A moment bootstrap for the Kondo–Hubbard model on the square lattice with flux π at n = 1

Spin-½ electrons move on an infinite two-dimensional lattice with sites A and B in each cell. Each site i also has a localized spin ½, labelled i′. Each cell's bonds, with the far end's cell offset in brackets, are of two types:
  α: A–B, B–A(1,0), with t = 1
  β: A–A(0,1), with t = 1; B–B(0,1), with t = −1
Each site has four bonds.

  H = −Σ_bonds t T_ij + Σ_sites [(U/2) q_i² + J_K S_i·S_i′],

with T_ij = Σ_σ (c†_iσ c_jσ + h.c.), q_i = n_i − 1 and S_i the spin at i. Here U = 3 and J_K = 1. There is n = 1 electron per site, and e is the ground-state energy per site. Which families of operators raise the lower bound on e most?

Bounds on e are rounded outwards (lower ones down, upper ones up). Gaps and percentages come from the rounded bounds.

For any operators O_a, the matrix ⟨O_a† O_b⟩ is positive semidefinite. The expectation values (moments) of a ground state averaged over the symmetries of H, particle–hole included, obey this. So the least energy of all symmetric moments that do, and that have the given density, is a lower bound, which a sum of squares certifies. Symmetries may change signs of c, so within a type a hopping on a bond of opposite t counts with a minus sign. Sites are named by position, so B10 is site B of cell (1,0). The equation of motion
  [c↑(A11), H] = −[c↑(B01) + c↑(A10) + c↑(B11) + c↑(A12)] + 3(n↓(A11) − ½) c↑(A11) + 0.5(S(A11′)·σ c(A11))↑
suggests which O to try, with σ the Pauli matrices.

Positive density matrices on single bonds, kept throughout, give e ≥ −3.3587. At that optimum the amplitudes g = ⟨c†_i↑ c_j↑⟩ around the unprimed orbital of a site have Σg² = 4 × 0.484² ≈ 0.937, above Pauli's limit ⟨n↑⟩(1 − ⟨n↑⟩) = 0.500 × 0.500 ≈ 0.250. Operators are taken from windows: those of radius 0 to 2, counted in bonds, around the sites A00 A01 hold 2, 8 and 18 sites. Taking as O every c_i and c†_i in the largest window gives −2.3415. That optimum has Σg² = 4 × 0.244² ≈ 0.238. The orbital is empty, spin up, spin down or doubly occupied with probabilities 0.060, 0.440, 0.440 and 0.060, for which Cauchy–Schwarz allows 0.440(√0.060 + √0.060)² ≈ 0.106, so no state has these moments. Adding b_iσ = (2n_i,−σ − 1)c_iσ and S_i′ c_i gives −1.5325. With windows of radius 0, 1 and 2 this bound is −3.3587, −1.5555 and −1.5325.

Upper bounds come from trial states. Uncorrelated sites, filled at random so as to minimize just the on-site terms, have energy −0.75. A Fermi sea among frozen local spins (hardly any net spin) gives e ≤ −1.2472. Separate strips holding 3/4 of the bonds, in matrix-product states of bond dimension 120, give e ≤ −1.2093. A gap is the distance from a lower bound to −1.2472, relative to the energy −0.75 + 1.2472 = 0.4972 gained over the uncorrelated sites.

Each round now tries every remaining family and keeps the best. One-site operators fill the window of radius 2, and the others that of radius 1, which has 9 bonds. Here a pair i, j is a bond; a triple i, j, k is any three connected sites; l is two bonds from i. Adjoints and all spin components are included, and an index may be primed. A ground state also has ⟨[H, O]⟩ = 0, which is tried for number-conserving O of low degree whose equation needs no new moments. Trials above a size limit were skipped. Each entry is the rise of the rounded lower bound, in percent of the distance 0.2853 from −1.5325 to the upper bound, and 0 stands for anything under 0.05.
family | new moments at first | round 1 | round 2 | round 3 | round 4
{n_i, n_i², S_i S_i′, S_i, c†_i c_j} | 243 | 0 | 0.1 | 0 | not tried
{c_i c_i, c_i c_j} | 39 | 0 | 0 | 0 | 0
q_i c_j | 70 | 0 | 1.2 | 1.5 | not tried
S_i c_j | 253 | 19.8 | kept | kept | kept
c†_i c_j c_j | 69 | 0 | 0.2 | 0.4 | not tried
S_i S_j | 273 | 0 | 0.9 | 0.1 | not tried
S_i b_j | 253 | 8.7 | 2.3 | 2.3 | kept
c†_i c_j c_k | 743 | 0 | 1.1 | not tried | not tried
q_i q_j c_k | 409 | 0 | 0 | not tried | not tried
c†_i c_l | 74 | 0 | 0 | 0 | not tried
S_i c_l | 501 | 0 | 3.0 | kept | kept
S_i S_l | 555 | 0 | 1.4 | 0.2 | not tried
⟨[H, O]⟩ = 0 | 0 | 0 | 0.2 | 0.3 | 0.1
Once S_i c_j is in, the gain from S_i c_l grows from 0% to 3.0%. Once S_i c_j is in, the gain from S_i S_l grows from 0% to 1.4%. Most of what S_i b_j offered in round 1 is also supplied by S_i c_j. Most of what S_i S_l offered in round 2 is also supplied by S_i c_l.

In the ladder each row adds to those above it. The last columns are some uncertified means at one optimum. Sums and limits use their unrounded values.
added | moments | largest matrix | seconds for this solve alone | lower bound | gap | S_i·S_i′ | q_i² | T_ij on α | T_ij on β | Σg² | its Cauchy–Schwarz limit
bonds only | 48 | 10 | <0.1 | −3.3587 | 425% | −0.084 | 0.399 | 1.936 | 1.936 | 0.937 | 0.240
c_i | 57 | 18 | <0.1 | −2.3415 | 220% | −0.571 | 0.120 | 0.976 | 0.976 | 0.238 | 0.106
{b_i, S_i′ c_i} | 109 | 54 | <0.1 | −1.5325 | 57% | −0.394 | 0.212 | 0.728 | 0.728 | 0.133 | 0.167
S_i c_j | 362 | 90 | 0.4 | −1.4760 | 46% | −0.334 | 0.266 | 0.776 | 0.766 | 0.149 | 0.195
S_i c_l | 938 | 138 | 2 | −1.4675 | 44% | −0.328 | 0.268 | 0.777 | 0.764 | 0.148 | 0.196
S_i b_j | 1544 | 174 | 7 | −1.4610 | 43% | −0.324 | 0.274 | 0.782 | 0.766 | 0.150 | 0.199
⟨[H, O]⟩ = 0 | 1544 | 174 | 6 | −1.4606 | 43% | −0.326 | 0.272 | 0.782 | 0.760 | 0.149 | 0.198
A spin with four neighbours has Σ_j S_i·S_j ≥ −1.5. In the row 'bonds only', the unprimed orbital of a site holds a spin with probability 0.602, which allows −0.903, yet the sum is −1.750. The later rows respect this to 0.01 on that orbital.

From the bound −1.4606 after round 4, leaving out {b_i, S_i′ c_i} costs 0.4335; c_i costs 0.1565; S_i c_j costs 0.0358; S_i c_l costs 0.0085; S_i b_j costs 0.0061; ⟨[H, O]⟩ = 0 costs 0.0004.

The gap 0.2134 of the best bound splits among the terms of H by the difference of their uncertified means (each T as on the first bond of its type):
term | coefficient per site | mean in the bound | in the best trial state | part of the gap
S_i·S_i′ | 1 | −0.3263 | −0.1176 | 0.2087
q_i² | 1.5 | 0.2719 | 0.3893 | 0.1761
T_ij on α bonds | −1 | 0.7824 | 0.8568 | −0.0744
T_ij on β bonds | −1 | 0.7597 | 0.8568 | −0.0971
These approximate parts add up to 0.2133.

Result: −1.4606 ≤ e ≤ −1.2472, a gap of 43%.